How low can the lattice energy of rigid-ion La₂Te₃ be, over all crystal structures?

Ions are modelled as classical hard spheres with central point charges: La³⁺ of radius 1.15 Å and Te²⁻ of radius 2.2 Å. Two ions that don't overlap have the energy Z_i Z_j/r, with r in Å, so the unit is e²/(4πε₀ Å), about 14.4 eV. The radii only define a model, which needn't reproduce a real compound. Bound E₀, the infimum of the Ewald energy per formula unit over all periodic arrangements with the composition La₂Te₃, at any density and with any cell.

Bounds are rounded outwards (lower ones down, upper ones up). Gaps and the bounds on M come from the printed energy bounds.

Onsager spreads each charge over its ion's surface. By Newton's theorem no pair energy changes, and the total with the self-energies Z²/(2R) is a nonnegative field energy. So E₀ ≥ −(18/1.15 + 12/2.2)/2 ≈ −(15.6522 + 5.4545)/2 ≥ −10.56. Shells of like sign may overlap, since that only lowers their repulsion. So the cations' shells can grow by δ if the anions' shrink by δ. The best δ solves 18/(1.15 + δ)² = 12/(2.2 − δ)², and δ = 0.69 gives E₀ ≥ −(18/1.84 + 12/1.51)/2 ≈ −(9.7826 + 7.947)/2 ≥ −8.87.

The contact distances are La–La 2.3, La–Te 3.35, Te–Te 4.4, and the radius ratio is 0.52. Each structure type (or its antitype) below has its free parameters tuned within a range and is shrunk until ions touch. Only the nearest shells are listed.
type | Te around La | touching, to 0.5% | volume (Å³) | E, at most
corundum (c/a = 2.47) | 6 at 3.35, 6 at 5.77–5.80 | La–Te, Te–Te | 230 | −7.452
La₂O₃ (c/a = 1.57) | 3 at 3.35, 1 at 3.74 | La–Te, Te–Te | 245 | −7.127
The first is R-3c (hexagonal axes) with a = 8.635 and c/a = 2.47, La at (0, 0, 0.352), Te at (0.295, 0, 1/4).
The corundum type lies 1.418 above the better smearing bound. No shells overlap in it, so all of that is field energy.

More generally, replace each pair energy by a smooth h_ij(r) that is no larger beyond contact. If the matrix of Fourier transforms ĥ_ij(k) is positive semidefinite, the sum of h over all pairs and self-pairs is a sum of squares over k, so E₀ ≥ −[2h_LaLa(0) + 3h_TeTe(0)]/2. A semidefinite program takes h_ij as a Gaussian-smoothed pair energy plus a polynomial in r² times a Gaussian, and interval arithmetic verifies it. Its dual is the relaxed optimum, a set of neighbour shells (uncertified, and counted only above 0.02 neighbours) that no crystal need have. Gaps are relative to the best lattice energy found.
method | Te touching La | h_LaLa(0), h_TeTe(0) | lower bound | gap | seconds (per Gaussian width)
ionic radii | – | 7.826, 1.818 | −10.56 | 42% | –
shifted radii | – | 4.891, 2.649 | −8.87 | 19% | –
degree 3 | 8.06 | 4.0455, 2.5893 | −7.930 | 6.4% | 0.8
degree 7 | 7.34 | 3.7485, 2.6684 | −7.752 | 4.0% | 1.0
degree 15 | 7.22 | 3.772, 2.638 | −7.729 | 3.7% | 2.2
degree 23 | 7.21 | 3.769, 2.639 | −7.728 | 3.7% | 2.5
So −7.728 ≤ E₀ ≤ −7.452.

nearest shells | relaxed optimum | corundum type
La around La | 13.2 at 5.16, 0.093 at 6.54 | 1 at 4.35, 3 at 5.05
Te around La | 7.21 at 3.35, 9.42 at 5.72 | 6 at 3.35, 6 at 5.77–5.80
Te around Te | 11.6 at 4.40, 12.8 at 6.66 | 4 at 4.41, 4 at 4.69
Without the hard cores between like charges, the bound falls to −7.916, and the optimum has Te–Te pairs at 3.97.

Write E = −6M/3.35, so that M is the Madelung constant at the contact distance. The corundum type has M ≥ 4.160, and no arrangement of these ions has M > 4.315.